A particle in a polyiamond of 38 triangles

·· ·· ▲A ▼B ▲C ▼D ▲E ▼F ▲G ·· ··
·· ▲H ▼I ▲J ▼K ▲L ▼M ▲N ▼O ▲P ··
▲Q ▼R ▲S ▼T ▲U ▼V ▲W ▼X ▲Y ▼Z ▲a
▼b ▲c ▼d ▲e ▼f ▲g ▼h ▲i ▼j ·· ··
·· ▼k ·· ·· ·· ▼l ·· ·· ·· ·· ··

These equilateral triangles of side 1 are joined along their common edges. Bound the lowest eigenvalue λ₁ of the continuum −∇² with hard walls. Which corners limit the accuracy?

Bounds are rounded outwards (lower ones down, upper ones up), and the tabulated levels μ are rounded down. Gaps come from the printed bounds.

The area is 19√3/2, so Faber–Krahn gives λ₁ ≥ 1.104. Along the three lattice directions, chord lengths ℓ are at most (6, 5, 4) in T; (5, 5, 4) in J and K; (6, 4, 4) in U, V, W and X. Each chord costs at least π²/ℓ², |∇ψ|² is 2/3 of the three squared derivatives' sum, and no triangle, listed or not, has a smaller Σ1/ℓ² than the first, so λ₁ ≥ (2π²/3)(1/36 + 1/25 + 1/16) ≥ 0.8571.

Crouzeix–Raviart functions are linear on each triangle and match only at edge midpoints. Their lowest level μ obeys μu = 16u − 4s, where s sums u over the other edges of an edge's two triangles. By Collatz–Wielandt, the largest s/u for any positive u on the 48 inner edges bounds μ from below:

edge | u | s | s/u ≤
AB | 16 | 27 + 29 = 56 | 3.500
AI | 27 | 16 + 29 + 55 = 100 | 3.704
BC | 29 | 16 + 32 + 58 = 106 | 3.656
CD | 32 | 29 + 58 + 31 = 118 | 3.688
CK | 58 | 29 + 32 + 73 + 81 = 215 | 3.707
DE | 31 | 32 + 27 + 55 = 114 | 3.678
EF | 27 | 31 + 55 + 14 = 100 | 3.704
EM | 55 | 31 + 27 + 79 + 67 = 204 | 3.710
FG | 14 | 27 + 24 = 51 | 3.643
GO | 24 | 14 + 49 + 25 = 88 | 3.667
HI | 29 | 27 + 25 + 55 = 107 | 3.690
HR | 25 | 29 + 21 + 42 = 92 | 3.680
IJ | 55 | 27 + 29 + 73 + 74 = 203 | 3.691
JK | 73 | 58 + 55 + 74 + 81 = 268 | 3.672
JT | 74 | 55 + 73 + 65 + 80 = 273 | 3.690
KL | 81 | 58 + 73 + 79 + 90 = 300 | 3.704
LM | 79 | 55 + 81 + 90 + 67 = 293 | 3.709
LV | 90 | 81 + 79 + 88 + 86 = 334 | 3.712
MN | 67 | 55 + 79 + 49 + 66 = 249 | 3.717
NO | 49 | 24 + 67 + 66 + 25 = 182 | 3.715
NX | 66 | 67 + 49 + 74 + 54 = 244 | 3.697
OP | 25 | 24 + 49 + 19 = 92 | 3.680
PZ | 19 | 25 + 31 + 14 = 70 | 3.685
QR | 21 | 25 + 10 + 42 = 77 | 3.667
Qb | 10 | 21 + 13 = 34 | 3.400
RS | 42 | 25 + 21 + 65 + 45 = 156 | 3.715
ST | 65 | 74 + 42 + 45 + 80 = 241 | 3.708
Sd | 45 | 42 + 65 + 27 + 31 = 165 | 3.667
TU | 80 | 74 + 65 + 88 + 70 = 297 | 3.713
UV | 88 | 90 + 80 + 70 + 86 = 326 | 3.705
Uf | 70 | 80 + 88 + 41 + 51 = 260 | 3.715
VW | 86 | 90 + 88 + 74 + 66 = 318 | 3.698
WX | 74 | 66 + 86 + 66 + 54 = 272 | 3.676
Wh | 66 | 86 + 74 + 49 + 36 = 245 | 3.713
XY | 54 | 66 + 74 + 31 + 28 = 199 | 3.686
YZ | 31 | 19 + 54 + 28 + 14 = 115 | 3.710
Yj | 28 | 54 + 31 + 18 = 103 | 3.679
Za | 14 | 19 + 31 = 50 | 3.572
bc | 13 | 10 + 27 + 11 = 48 | 3.693
cd | 27 | 45 + 13 + 11 + 31 = 100 | 3.704
ck | 11 | 13 + 27 = 40 | 3.637
de | 31 | 45 + 27 + 41 = 113 | 3.646
ef | 41 | 70 + 31 + 51 = 152 | 3.708
fg | 51 | 70 + 41 + 49 + 27 = 187 | 3.667
gh | 49 | 66 + 51 + 27 + 36 = 180 | 3.674
gl | 27 | 51 + 49 = 100 | 3.704
hi | 36 | 66 + 49 + 18 = 133 | 3.695
ij | 18 | 28 + 36 = 64 | 3.556

So μ ≥ 16 − 4×249/67 = 76/67, from MN. Liu's bound 1/λ₁ ≤ 1/μ + (0.1893h)² allows for what such functions miss on triangles of side h. With h = 1 it gives λ₁ ≥ 1.090. From above, take a continuous piecewise linear ψ with these values on the lattice with h = 1/2, where dots lie on the wall:

             ·   ·   ·   ·   ·   ·   ·
           ·   4   6   7   7   6   4   ·
         ·   6  10  12  13  12   9   5   ·
       ·   6  11  15  17  17  14  10   5   ·
     ·   5  11  15  18  19  17  14   9   4   ·
   ·   4   9  13  16  18  17  15  10   5   2   ·
 ·   2   5   9  12  14  14  13  10   5   ·   ·   ·
   ·   2   4   6   7   8   8   6   4   ·
     ·   1   ·   ·   ·   3   ·   ·   ·
       ·   ·           ·   ·
         ·               ·

With Σψ² = 6544 and Σψψ′ = 18057 over neighbouring pairs, λ₁ ≤ 32(19632 − 18057)/(19632 + 18057) ≤ 1.338. On finer meshes, the same two methods give:

h | edges | μ | lower | upper | gap/upper | time
1/2 | 210 | 1.2616 | 1.247 | 1.328 | 6.1% | 20 ms
1/4 | 876 | 1.278 | 1.274 | 1.299 | 1.9% | 40 ms
1/8 | 3576 | 1.2834 | 1.2824 | 1.2898 | 0.57% | 0.1 s
1/16 | 14448 | 1.28516 | 1.2849 | 1.2872 | 0.18% | 1.5 s (also bounding λ₂ to λ₅)

The finest mesh also proves λ₂ ≥ ρ = 2.69. For a normalized trial state u of energy Λ < ρ and a field σ with div σ = −Λu, let η² = ∫|σ − ∇u|². Lehmann–Goerisch gives 1/λ₁ ≤ 1/Λ + ρη²/(Λ²(ρ − Λ)).

degree | triangles | η² | lower | upper Λ | gap/upper | time
2 | 152 | 0.0033 | 1.2822 | 1.2886 | 0.50% | 20 ms
4 | 152 | 0.00056 | 1.2853 | 1.28642 | 0.087% | 40 ms
2 | 232, graded | 0.00062 | 1.2854 | 1.28663 | 0.096% | 30 ms
4 | 312, graded | 3.05×10⁻⁶ | 1.2860443 | 1.28605022 | 0.00046% | 80 ms

At a corner of angle θ, ψ grows as r to the power 180°/θ. With degree 4 and no grading, the small triangles that touch singular corners hold these shares of η²:

corner shared by | angle | exponent | share
efgl | 240° | 3/4 | 37.3%
ghil | 240° | 3/4 | 32.8%
YZaj | 240° | 3/4 | 16.1%
cdek | 240° | 3/4 | 13.0%
ij | 120° | 3/2 | 0.2%
AB | 120° | 3/2 | 0.2%
FG | 120° | 3/2 | 0.2%
Qb | 120° | 3/2 | 0.1%

The rest of the mesh holds 0.1%.